# Onsager's bound, improved by the squares of the random-phase approximation: 8 electrons in 6 orbitals of the acetaldehyde enolate with its C2–H6 bond stretched to 1.95 Å

The acetaldehyde enolate (C₂H₃O⁻, SMILES C=C[O-], with its heavy atoms numbered from the left), with its C2–H6 bond stretched from 1.14 to 1.95 Å. It lies in the xy plane. Bond lengths in Å: C2–O 1.26. We keep 8 electrons in 6 localized RHF/cc-pVDZ orbitals, and freeze the other 16. Filled in the mean field: 1 = σ(C2–O), 2 = π(C2–O), 3 = pz(O), 4 = σ(C2–H6). Empty: 5 = σ*(O–C2–H6), 6 = σ*(C2–O). The exchange integrals (pq|pq) listed below are rounded up, to keep the repulsion positive.

H = Σ h_pq E_pq + ½ Σ (pq|rs) (E_pq E_rs − δ_qr E_ps), where E_pq = a†_p↑ a_q↑ + a†_p↓ a_q↓. It is defined by these rounded integrals, in millihartree, with h_pq = h_qp and (pq|rs) = (qp|rs) = (rs|pq). Any others are zero.
h11 = −4800, h22 = −3816, h33 = −3818, h44 = −2160, h55 = −2620, h66 = −3214, h12 = −2, h14 = 68, h15 = 8, h16 = 481, h24 = 140, h25 = −373, h26 = −1, h45 = −450, h46 = −193, h56 = −84
(11|11) = 884, (11|22) = 641, (11|33) = 645, (11|44) = 285, (11|55) = 473, (11|66) = 757, (22|22) = 663, (22|33) = 607, (22|44) = 251, (22|55) = 400, (22|66) = 587, (33|33) = 675, (33|44) = 236, (33|55) = 375, (33|66) = 590, (44|44) = 471, (44|55) = 410, (44|66) = 296, (55|55) = 510, (55|66) = 480, (66|66) = 709
(12|12) = 75, (13|13) = 74, (14|14) = 7, (15|15) = 21, (16|16) = 177, (23|23) = 31, (24|24) = 14, (25|25) = 86, (26|26) = 34, (34|34) = 2, (35|35) = 8, (36|36) = 33, (45|45) = 116, (46|46) = 13, (56|56) = 37
(11|12) = 4, (11|14) = −26, (11|15) = −14, (11|16) = −86, (11|24) = −27, (11|25) = 61, (11|26) = −8, (11|45) = 112, (11|46) = 43, (11|56) = −16, (22|12) = 20, (22|14) = −16, (22|15) = 5, (22|16) = −124, (22|24) = −3, (22|25) = 125, (22|26) = 6, (22|45) = 77, (22|46) = 37, (33|12) = 12, (33|14) = −19, (33|15) = −2, (33|16) = −130, (33|24) = −3, (33|25) = 110, (33|26) = 10, (33|45) = 74, (33|46) = 36, (33|56) = −3, (44|12) = −23, (44|14) = 12, (44|15) = 12, (44|16) = 35, (44|24) = −2, (44|25) = −58, (44|26) = −16, (44|45) = −47, (44|46) = −12, (44|56) = 22, (55|12) = −13, (55|14) = 6, (55|15) = 6, (55|16) = 45, (55|24) = −28, (55|25) = −42, (55|26) = −14, (55|45) = 66, (55|46) = 8, (55|56) = 1, (66|12) = −8, (66|14) = −17, (66|15) = −9, (66|16) = −58, (66|24) = −27, (66|25) = 45, (66|26) = −1, (66|45) = 115, (66|46) = 38, (66|56) = −11
(12|14) = −9, (12|16) = −17, (12|24) = 3, (12|25) = 19, (12|26) = −20, (12|45) = −6, (12|46) = −10, (12|56) = −35, (13|23) = 4, (13|34) = −2, (13|35) = 1, (13|36) = −24, (14|15) = 8, (14|16) = 17, (14|24) = −4, (14|25) = −12, (14|26) = −6, (14|45) = 3, (14|46) = 2, (14|56) = 10, (15|16) = −5, (15|24) = −3, (15|25) = −1, (15|26) = −18, (15|45) = 2, (15|46) = 7, (15|56) = 15, (16|24) = −23, (16|25) = −90, (16|26) = −16, (16|45) = 24, (16|46) = −12, (16|56) = −7, (23|35) = 10, (23|36) = −1, (24|25) = 18, (24|26) = 7, (24|45) = −32, (24|46) = −4, (24|56) = 2, (25|26) = 13, (25|45) = −6, (25|46) = 9, (25|56) = −2, (26|45) = −2, (26|46) = −2, (26|56) = 1, (34|35) = 2, (34|36) = 4, (45|46) = 18, (45|56) = −10, (46|56) = 12

Proved bounds are rounded outwards, the gaps between them come from the printed numbers, and a number after “at most” is rounded up. Means, estimates and other approximate numbers below are rounded one at a time, so a list of them can miss its exact total in the last digit, and one that shows as zero may just be small. The bounds and gains that are used to compare choices come from unrounded coefficients, so a proof with rounded ones can differ from them. Choices that are combined are tuned again together, so their gains do not simply add.

The aim is to bound the lowest energy E of 8 electrons from below, by writing H as nonnegative operators plus a one-electron operator. Write E12 for E_pq with p = 1 and q = 2, n1 = E11, T12 = E12 + E21 and |A|² = A†A.

## The repulsion as a sum of squares

Measure the densities from their mean-field values: δn1 = n1 − 2, δn2 = n2 − 2, δn3 = n3 − 2, δn4 = n4 − 2, δn5 = n5 and δn6 = n6. Let X_pq be δn_p for p = q and T_pq for p < q, and W = ½ Σ (pq|rs) X_pq X_rs, summed over p ≤ q and r ≤ s. Then H − W = Σ h_pq E_pq + J − S. Here J is the mean field's Hartree potential less its Hartree energy, and S = ½ Σ (pr|rq) E_pq is the self-interaction:
J = −16046 + 4910 n1 + 4324 n2 + 4326 n3 + 2486 n4 + 3316 n5 + 4460 n6 + 26 T12 − 98 T14 + 2 T15 − 610 T16 − 70 T24 + 476 T25 − 16 T26 + 432 T45 + 208 T46 + 6 T56
S = 619 n1 + 451.5 n2 + 411.5 n3 + 311.5 n4 + 389 n5 + 501.5 n6 + 3.5 T12 − 11.5 T14 + 4 T15 − 85.5 T16 − 11 T24 + 31 T25 − 9.5 T26 + 29.5 T45 + 22 T46 + 8 T56

Completing the square in each X in turn (a Cholesky factorization) writes W as a sum of squares of Hermitian operators, whose weights are all positive: δn1 442, δn2 99, δn3 53, δn4 185, δn5 39, δn6 15, T12 34, T13 37, T14 1.9, T15 3.9, T16 24, T23 15, T24 1.5, T25 1.9, T26 2.7, T34 0.97, T35 1.4, T36 7.8, T45 5.2, T46 1.2, T56 0.75. Dropping W, as Onsager did, leaves
H ≥ −16046 − 509 n1 + 56.5 n2 + 96.5 n3 + 14.5 n4 + 307 n5 + 744.5 n6 + 20.5 T12 − 18.5 T14 + 6 T15 − 43.5 T16 + 81 T24 + 72 T25 − 7.5 T26 − 47.5 T45 − 7 T46 − 86 T56
A one-electron operator is least when the lowest eigenvectors of its matrix are filled with two electrons each. Its eigenvalues, rounded down, are −512.2, −65.2, 96.5, 115.8, 311.9 and 762.9, so E ≥ −16046 − 2·512.2 − 2·65.2 + 2·96.5 + 2·115.8 = −16776.2. Here and below, weights and slacks are shown rounded, but the weights' signs and the bounds on the eigenvalues were checked in exact arithmetic.

## A trial state

H is small enough to diagonalize numerically, so we use the ground state and its energy to choose a short trial state, allowing up to seven configurations and 26 determinants in all. For an upper bound, mix these configurations, where |2220↑↓⟩ means a†_1↑ a†_1↓ a†_2↑ a†_2↓ a†_3↑ a†_3↓ a†_5↑ a†_6↓ acting on the vacuum, and so on:
φ1 = |222200⟩
φ2 = |222020⟩
φ3 = |↑↑22↓↓⟩ − 2|↑↓22↑↓⟩ + |↑↓22↓↑⟩ + |↓↑22↑↓⟩ − 2|↓↑22↓↑⟩ + |↓↓22↑↑⟩
φ4 = |022202⟩
φ5 = |202220⟩
φ6 = |2220↑↓⟩ − |2220↓↑⟩
φ7 = |2↑22↓0⟩ − |2↓22↑0⟩
The determinant |222200⟩ has the energy −2·4800 − 2·3816 − 2·3818 − 2·2160 + 884 + 663 + 675 + 471 + 4·641 + 4·645 + 4·285 + 4·607 + 4·251 + 4·236 − 2·75 − 2·74 − 2·7 − 2·31 − 2·14 − 2·2 = −16241. By the Slater–Condon rules, the lower triangle of ⟨φi|H + 16241|φj⟩ is
φ1: 0
φ2: 116, 839
φ3: −540, 0, 24162
φ4: 177, 0, −330, 2757
φ5: 86, 14, −330, 0, 1225
φ6: 36, −258, −24, 0, 0, 2990
φ7: 0, 64, 1008, 0, −334, 8, 1024
Take ψ = 100 φ1 − 13 φ2 + 2 φ3 − 6 φ4 − 7 φ5 − 2 φ6 − 3 φ7. Then ⟨ψ|H + 16241|ψ⟩ = −460460 and ⟨ψ|ψ⟩ = 10328, so E ≤ −16241 − 460460/10328 ≤ −16285.5.

## Where the slack is

Dropping W treats every X as if it could stay at zero. But in |222200⟩ a transition density T_ia, from an orbital i to an emptier orbital a, has ⟨T_ia²⟩ = n_i − n_a, so the loss should be near ½ Σ (n_i − n_a)(ia|ia) = 21 + 177 + 86 + 34 + 8 + 33 + 116 + 13 = 488. The bounds are in fact about 490.7 apart, of which ⟨W⟩ in ψ is 422.9, and 67.8 is the one-electron operator's mean in ψ above its minimum.

## Squares that nearly vanish on the ground state

The de-excitation E_ia gives zero on the mean-field state, so a square built around it wastes little. With a little T_ia added, w E_ia + c T_ia = (w + c) E_ia + c E_ai has the form of an annihilation operator of the random-phase approximation. For any C = Σ c_pq X_pq and w > 0,
|w E_ia + C|²/w = w E_ai E_ia + ½ (T_ia C + C T_ia) + C²/w + ½ [E_ai − E_ia, C].
The two middle terms come out of W. The commutator is a one-electron operator, by [E_pq, E_rs] = δ_qr E_ps − δ_ps E_rq. The first term has to be paid for by the gap between the two orbitals' levels, which are the coefficients of n_i and n_a in the bound on H above. The operator E_ai E_ia is at most 2, and vanishes if a is empty or i is full, so for any split w = u + v with u, v ≥ 0,
2u (2 − n_i) + 2v n_a − w E_ai E_ia ≥ 0.
Subtracting this from H raises level i by 2u and lowers level a by 2v. For an estimate take C = c T_ia alone. It uses up the term ½ K T_ia² of W, where K = (ia|ia), when c + c²/w = K/2, and its commutator c (n_a − n_i) then gains c for each electron that i has more than a. The levels meet when 2w + 2c reaches their gap Δ, which gives c = KΔ/(2K + 2Δ).

| excitation i → a | K | Δ | c | w | estimated gain |
| --- | --- | --- | --- | --- | --- |
| 1 → 5 | 21 | 816 | 10 | 398 | 20 |
| 1 → 6 | 177 | 1253.5 | 77.5 | 549 | 155 |
| 2 → 5 | 86 | 250.5 | 32 | 93 | 64 |
| 2 → 6 | 34 | 688 | 16 | 328 | 32 |
| 3 → 5 | 8 | 210.5 | 4 | 101 | 8 |
| 3 → 6 | 33 | 648 | 15.7 | 308 | 31 |
| 4 → 5 | 116 | 292.5 | 41.5 | 105 | 83 |
| 4 → 6 | 13 | 730 | 6.4 | 359 | 13 |

Excitations that share an orbital have to share its distance from the Fermi level, so begin with the best set that share none, leaving out any that gains under a tenth as much as the largest. That is 1 → 6 and 4 → 5, for an estimated gain of 238. Once T_ia² is used up, W can stay positive only if its other terms with T_ia go too. So each further X_pq enters C with about (ia|pq)/(1 + 2c/w), less whatever any other squares already take of that coupling. Since all the levels have to fit around one Fermi level, we take w and its split into u and v from a numerical optimization of every coefficient, and then tune them to suit this rule for C.

For 1 → 6 take u = 330 and v = 47:
1320 − 660 n1 + 94 n6 − 377 E61E16 ≥ 0
|377 E16 + C16|²/377 ≥ 0, with C16 = 73.8 T16 − 65 δn1 − 91 δn2 − 95 δn3 + 26 δn4 + 31 δn5 − 45 δn6 − 12 T12 + 12 T14 − 4 T15 − 16 T24 − 65 T25 − 11 T26 + 13.4 T45 − 9 T46 − 5 T56
½ [E61 − E16, C16] = −73.8 n1 + 73.8 n6 + 5.5 T12 + 4.5 T14 + 2.5 T15 − 10 T16 − 6 T26 + 6 T46 − 2 T56

For 4 → 5 take u = 74 and v = 0:
296 − 148 n4 − 74 E54E45 ≥ 0
|74 E45 + C45|²/74 ≥ 0, with C45 = 37.8 T45 + 58 δn1 + 41 δn2 + 40 δn3 − 24 δn4 + 31 δn5 + 58 δn6 − 3 T12 + T14 + T15 + 2.6 T16 − 15 T24 − T25 − T26 + 9 T46 − 5 T56
½ [E54 − E45, C45] = −37.8 n4 + 37.8 n5 − 0.5 T14 + 0.5 T15 + 0.5 T24 − 7.5 T25 − 27.5 T45 + 2.5 T46 + 4.5 T56

Subtract all these nonnegative operators from H. An exact Cholesky factorization confirms that what remains of W is still a sum of squares. Its terms in the T_ia² are roughly
10 T15² + 0.16 T16² + 32 T25² + 17 T26² + 4.0 T35² + 17 T36² + 0.42 T45² + 5.2 T46²
Dropping it leaves
H ≥ −17662 + 224.8 n1 + 56.5 n2 + 96.5 n3 + 200.3 n4 + 269.2 n5 + 576.7 n6 + 15 T12 − 22.5 T14 + 3 T15 − 33.5 T16 + 80.5 T24 + 79.5 T25 − 1.5 T26 − 20 T45 − 15.5 T46 − 88.5 T56
Its eigenvalues, rounded down, are −7.3, 96.5, 211.9, 245.1, 273 and 604.5, so E ≥ −17662 − 2·7.3 + 2·96.5 + 2·211.9 + 2·245.1 = −16569.6.

The lower bound is at most 284.1 below the upper bound. Evaluating each nonnegative part in ψ shows where that slack lies.

| part | slack |
| --- | --- |
| the bound on E61E16 | 3.6 |
| the square for 1 → 6 | 20.3 |
| the bound on E54E45 | 2.6 |
| the square for 4 → 5 | 18.3 |
| what remains of W | 174.6 |
| the one-electron part | 64.6 |
| rounding of the total and of the rows above | 0.1 |

## What to add next

- A square for another excitation takes its exchange integral out of W, but competes for the same gaps.
- The bound on E_ai E_ia is loose when both electrons have moved from i to a. Squares of pair operators can put that slack to use. A plain square leaves a loss of K − 2c = K²/(K + Δ), which is roughly twice the pair's true correlation energy, so they should win back about half of that.
- Any sum q of the δn is an integer, so q(q + 1) ≥ 0 and q(q − 1) ≥ 0. Subtracting a multiple of the first spends some of W to lower those orbitals' levels, and of the second to raise them, which can leave more room for u and v.
- A leftover term in T_ia lets the one-electron part mix i and a without paying any repulsion. Centring the squares on another density adds that density's potential, which can cancel the term.

With every coefficient optimized numerically, the inequalities used so far would give about −16566.6. The table has a selection of candidates. Of the other excitations, we try only the five with the largest estimated gains. The last column is how much each candidate would add to that, optimized in the same way (computed, not proved).

| candidate | evidence | gain |
| --- | --- | --- |
| a square for 1 → 5 | what remains of W's T15² term is 20 in ψ, and level 5 is now 44 above level 1 | 19.9 |
| a square for 2 → 5 | what remains of W's T25² term is 54 in ψ, and level 5 is now 213 above level 2 | 52.3 |
| a square for 2 → 6 | what remains of W's T26² term is 33 in ψ, and level 6 is now 520 above level 2 | 24.4 |
| a square for 3 → 6 | what remains of W's T36² term is 33 in ψ, and level 6 is now 480 above level 3 | 31.4 |
| a square for 4 → 6 | what remains of W's T46² term is 10 in ψ, and level 6 is now 376 above level 4 | 4.6 |
| pair squares for 1 → 6 | ½ K²/(K + Δ) ≈ 11.0 | 12.1 |
| pair squares for 4 → 5 | ½ K²/(K + Δ) ≈ 16.5 | 4.5 |
| a downward shift of levels 1 and 6 | now at 225 and 577 | 0.0 |
| an upward shift of levels 4 and 5 | now at 200 and 269 | 2.3 |
| new centres | T25 has the coefficient 80, and level 5 is now 213 above level 2 | 42.8 |

Go through the best candidates in order of gain, keeping each that still adds enough to those already kept, up to three now and two more in a second and last round. What counts as enough is set afresh in each round, from its best gain and the distance to the upper bound. Take a square for 2 → 5, new centres and a square for 3 → 6, for a bound of about −16442.0.

After that the others would add: a square for 1 → 5, 11.4; a square for 2 → 6, 20.8; a square for 4 → 6, 8.2; pair squares for 1 → 6, 10.1; pair squares for 4 → 5, 10.2; a downward shift of levels 1 and 6, 0.0; an upward shift of levels 4 and 5, 2.4.

Take a square for 2 → 6 as well, for a bound of about −16421.2.

## The improved proof

Start again from Onsager's form of H, with new weights and with operators D in place of the C. The weights are found as before, and the D follow the same rule as the C. With that rule and the rounding, the proof can fall short of the optimized bound.

For 1 → 6 take u = 333 and v = 18:
1332 − 666 n1 + 36 n6 − 351 E61E16 ≥ 0
|351 E16 + D16|²/351 ≥ 0, with D16 = 72.2 T16 − 59 δn1 − 78.4 δn2 − 84.4 δn3 + 19.9 δn4 + 26.3 δn5 − 40.2 δn6 − 10.5 T12 + 10.9 T14 − 4.1 T15 − 13.9 T24 − 52.5 T25 − 9.2 T26 + 13.3 T45 − 8.2 T46 − 5.1 T56
½ [E61 − E16, D16] = −72.2 n1 + 72.2 n6 + 4.6 T12 + 4.1 T14 + 2.55 T15 − 9.4 T16 − 5.25 T26 + 5.45 T46 − 2.05 T56

For 4 → 5 take u = 60 and v = 0:
240 − 120 n4 − 60 E54E45 ≥ 0
|60 E45 + D45|²/60 ≥ 0, with D45 = 35.9 T45 + 53.1 δn1 + 38.1 δn2 + 36.9 δn3 − 22.3 δn4 + 28.9 δn5 + 53.8 δn6 − 2.4 T12 + 0.9 T14 + T15 + 2.3 T16 − 14 T24 − 0.5 T25 − 0.4 T26 + 8.5 T46 − 4.4 T56
½ [E54 − E45, D45] = −35.9 n4 + 35.9 n5 − 0.5 T14 + 0.45 T15 + 0.25 T24 − 7 T25 − 25.6 T45 + 2.2 T46 + 4.25 T56

For 2 → 5 take u = 56 and v = 0:
224 − 112 n2 − 56 E52E25 ≥ 0
|56 E25 + D25|²/56 ≥ 0, with D25 = 24.3 T25 + 24.2 δn1 + 54.8 δn2 + 45.6 δn3 − 27.6 δn4 − 17.6 δn5 + 18.3 δn6 + 9.3 T12 − 4.5 T14 − 0.5 T15 − 8.4 T16 + 7.1 T24 + 3.1 T26 − 0.5 T45 + 3.7 T46 − 2 T56
½ [E52 − E25, D25] = −24.3 n2 + 24.3 n5 + 0.25 T12 + 4.65 T15 + 0.25 T24 + 36.2 T25 + T26 + 3.55 T45 + 1.55 T56

For 3 → 6 take u = 82 and v = 0:
328 − 164 n3 − 82 E63E36 ≥ 0
|82 E36 + D36|²/82 ≥ 0, with D36 = 14 T36 − 17.9 T13 − 0.7 T23 + 3 T34
½ [E63 − E36, D36] = −14 n3 + 14 n6 − 8.95 T16 − 0.35 T26 + 1.5 T46

For 2 → 6 take u = 0 and v = 55:
110 n6 − 55 E62E26 ≥ 0
|55 E26 + D26|²/55 ≥ 0, with D26 = 13.3 T26 − 8.8 δn1 − 2.5 δn2 + 0.7 δn3 − 8.2 δn4 − 7 δn5 − 3 δn6 − 14.5 T12 − 3.3 T14 − 12.2 T15 − 1.4 T16 + 3.6 T24 + 3 T25 − 0.3 T45 − 1.8 T46 + 0.6 T56
½ [E62 − E26, D26] = −13.3 n2 + 13.3 n6 + 0.7 T12 − 7.25 T16 + 0.9 T24 − 0.3 T25 + 0.25 T26 + 1.8 T46 + 1.5 T56

To recentre, replace each X by X − x in the D and in what remains of W, and each E_ia in its square by E_ia − x_ia/2. These squares stay nonnegative, and the commutators don't change. The x are tuned numerically along with the weights, and x_ia tends to have the opposite sign to the leftover coefficient of T_ia:
−0.04 for δn1, −0.1 for δn2, −0.02 for δn3, −0.12 for δn4, 0.26 for δn5, 0.04 for δn6, 0.1 for T12, 0.14 for T14, −0.14 for T15, −0.06 for T16, −0.22 for T24, −0.16 for T25, 0.04 for T26, 0.04 for T45, 0.12 for T46, 0.18 for T56
The old squares minus the new ones is linear in the X, and joins the one-electron part. It is Σ (pq|rs) x_pq (X_rs − ½ x_rs) + ½ Σ w x_ia (T_ia − ½ x_ia). That comes to
−43.6841 + 13.2 n1 − 11.8 n2 − 10.4 n3 + 26.02 n4 + 48.28 n5 + 24.3 n6 − 8.32 T12 + 5.12 T14 + 2.06 T15 + 20.93 T16 − 12.22 T24 − 34.74 T25 − 2.9 T26 + 25.96 T45 + 1.72 T46 + 1.72 T56

Subtract all these nonnegative operators from H. An exact Cholesky factorization confirms that what remains of W is still a sum of squares. Its terms in the T_ia² are roughly
7.7 T15² + 0.065 T16² + 0.14 T25² + 0.068 T26² + 4.0 T35² + 0.11 T36² + 0.11 T45² + 4.8 T46²
Dropping it leaves
H ≥ −18213.6841 + 242.4 n1 + 194.3 n2 + 264.1 n3 + 196.42 n4 + 295.08 n5 + 523.3 n6 + 6.63 T12 − 16.98 T14 + 0.41 T15 + 3.03 T16 + 67.38 T24 + 8.36 T25 − 6.05 T26 + 0.51 T45 − 16.23 T46 − 89.53 T56
Its eigenvalues, rounded down, are 125.1, 241.8, 264.1, 264.3, 264.8 and 555.3, so E ≥ −18213.6841 + 2·125.1 + 2·241.8 + 2·264.1 + 2·264.3 = −16423.0841.

The lower bound is at most 137.6 below the upper bound. Evaluating each nonnegative part in ψ shows where that slack lies.

| part | slack |
| --- | --- |
| the bound on E61E16 | 3.3 |
| the square for 1 → 6 | 17.8 |
| the bound on E54E45 | 2.1 |
| the square for 4 → 5 | 23.7 |
| the bound on E52E25 | 0.7 |
| the square for 2 → 5 | 19.3 |
| the bound on E63E36 | 0.0 |
| the square for 3 → 6 | 4.8 |
| the bound on E62E26 | 1.4 |
| the square for 2 → 6 | 12.5 |
| what remains of W | 41.5 |
| the one-electron part | 10.4 |
| rounding of the total and of the rows above | 0.1 |

## Result

So, rounding outwards, −16423.1 ≤ E ≤ −16285.5 is proved for this Hamiltonian. The window is 137.6 millihartree wide, against the 44.5 by which the upper bound lies below the mean-field determinant. Diagonalizing in floating point gives E ≈ −16291.4, which isn't part of the proof.